Quantum Max Cut on a graph with 10 vertices and 18 edges, with weights

On 10 qubits, hᵢⱼ = (1 − SWAPᵢⱼ)/2 projects on a singlet. Bound the top eigenvalue λ of Σ w hᵢⱼ over the 18 edges:
w = 3 on 1–3, 6–7
w = 2 on 2–4, 2–5, 3–10, 4–5, 5–6, 8–9, 8–10, 9–10
w = 1 on 1–2, 1–4, 2–3, 3–4, 6–8, 6–9, 7–8, 7–9

Bounds are rounded outwards (lower ones down, upper ones up). Percentages come from the printed bounds, and the share of λ that the matching achieves is rounded down.

Any state's score bounds λ from below. A maximum cut, {1,4,5,7,9,10} | {2,3,6,8}, misses 1–4, 2–3, 4–5, 6–8, 7–9, 9–10, and scores 22/2 as a product state. Singlets on the matching 1–3, 2–4, 6–7, 8–9 leave 1/4 on the other edges, and score 10 + 20/4 = 15.

From above, a star of d edges has Σh ≤ (d+1)/2, so the positive parts of 2⟨h⟩ − 1 form a fractional matching. Its dual, yᵢ + yⱼ ≥ w with y = 3 on {6}, 2 on {1} and 1 on {2,3,4,5,8,9,10} (0 elsewhere), gives λ ≤ (30 + 12)/2 = 21.

Squares of Hermitian operators are nonnegative, and expand by h² = h and {hᵢⱼ, hᵢₖ} = (hᵢⱼ + hᵢₖ − hⱼₖ)/2. Images are under the 8 symmetries generated by (8 9), (2 4) and (1 7)(2 8)(3 6)(4 9)(5 10).
  (9 − 5(h₁,₂ + h₁,₄) − 6h₁,₃)² = 81 − 37.5(h₁,₂ + h₁,₄) − 42h₁,₃ − 15(h₂,₃ + h₃,₄) − 12.5h₂,₄, weight 3, 2 images
  (8 − 5(h₁,₃ + h₃,₁₀) − (h₂,₃ + h₃,₄))² = 64 − 37.5(h₁,₃ + h₃,₁₀) − 9.5(h₂,₃ + h₃,₄) − 2.5(h₁,₂ + h₁,₄ + h₂,₁₀ + h₄,₁₀) − 12.5h₁,₁₀ − 0.5h₂,₄, weight 10, 2 images
  (8 − 4(h₂,₅ + h₄,₅) − 5h₅,₆)² = 64 − 30(h₂,₅ + h₄,₅) − 35h₅,₆ − 8h₂,₄ − 10(h₂,₆ + h₄,₆), weight 2, 2 images
  (3 − 2(h₁,₂ + h₁,₃ + h₂,₃))² = 9 − 6(h₁,₂ + h₁,₃ + h₂,₃), weight 14, 4 images
  (3 − 2(h₂,₄ + h₂,₅ + h₄,₅))² = 9 − 6(h₂,₄ + h₂,₅ + h₄,₅), weight 64, 2 images
The weighted sum is ≥ 0, with constant 2×3×81 + 2×10×64 + 2×2×64 + 4×14×9 + 2×64×9 = 3678. Dropping non-edges, each coefficient of −h should reach 222w:
  1–2, 1–4, 7–8, 7–9: 3×37.5 + 10×2.5 + 14×6 = 221.5, short by 0.5 each
  1–3, 6–7: 3×42 + 10×37.5 + 2×14×6 = 669
  2–3, 3–4, 6–8, 6–9: 3×15 + 10×9.5 + 14×6 = 224
  2–4, 8–9: 3×12.5 + 10×0.5 + 2×8 + 64×6 = 442.5, short by 1.5 each
  2–5, 4–5, 8–10, 9–10: 2×30 + 64×6 = 444
  3–10, 5–6: 10×37.5 + 2×35 = 445
Since h ≤ 1, λ ≤ (3678 + 5)/222 < 16.5901.

Diagonalization certifies 15.77046 ≤ λ ≤ 15.77047. Measured from the lower end, the stars are 33% off and these squares 5.2%. At level k of a hierarchy, a semidefinite program finds the best sum of squares of degree-k polynomials in Paulis or swaps:
  Pauli level 1 (17 moments): λ ≤ 19.8001, 26% off
  swap level 1 (175 moments): λ ≤ 15.9649, 1.2% off
  Pauli level 2 (175 moments, 0.1 s): λ ≤ 15.8326, 0.39% off
  swap level 1 plus products of two edges (529 moments, 0.5 s): λ ≤ 15.77047, <0.001% off

Uncertified ⟨h⟩ at swap level 1 (in brackets, one of several top eigenstates, symmetrized), for one edge of each symmetry class: 0.44 (0.44) on 1–2, 0.76 (0.82) on 1–3, 0.24 (0.18) on 2–3, 0.51 (0.50) on 2–4, 0.49 (0.49) on 2–5, 0.68 (0.62) on 3–10. The relaxation puts 4.015 on the 10 pairs within {1…5}, where a total spin ≥ 1/2 allows (5 − 1)(5 + 3)/8 = 4. That constraint with its symmetry images gives 15.9628, closing 1% of the gap.

Total spin 5 scores 0. For each lower total spin S, the top eigenvalue, and its bound from swap level 1 with ⟨hS²⟩ = S(S+1)⟨h⟩ imposed:
  S = 4, irrep [9,1], dimension 10 − 1 = 9: x/2 ≈ 5.212, where x⁴ − 22x³ + 154x² − 372x + 256 = 0; bound 5.379
  S = 3, irrep [8,2], dimension 45 − 10 = 35: 10.137; bound 10.387
  S = 2, irrep [7,3], dimension 120 − 45 = 75: 13.217; bound 13.835
  S = 1, irrep [6,4], dimension 210 − 120 = 90: 15.646; bound 15.782
  S = 0, irrep [5,5], dimension 252 − 210 = 42: 15.770; bound 15.952
Only S = 0 and 1 have bounds reaching λ.

By the printed squares alone, the matching achieves 15/16.5901 ≥ 90.4% of λ.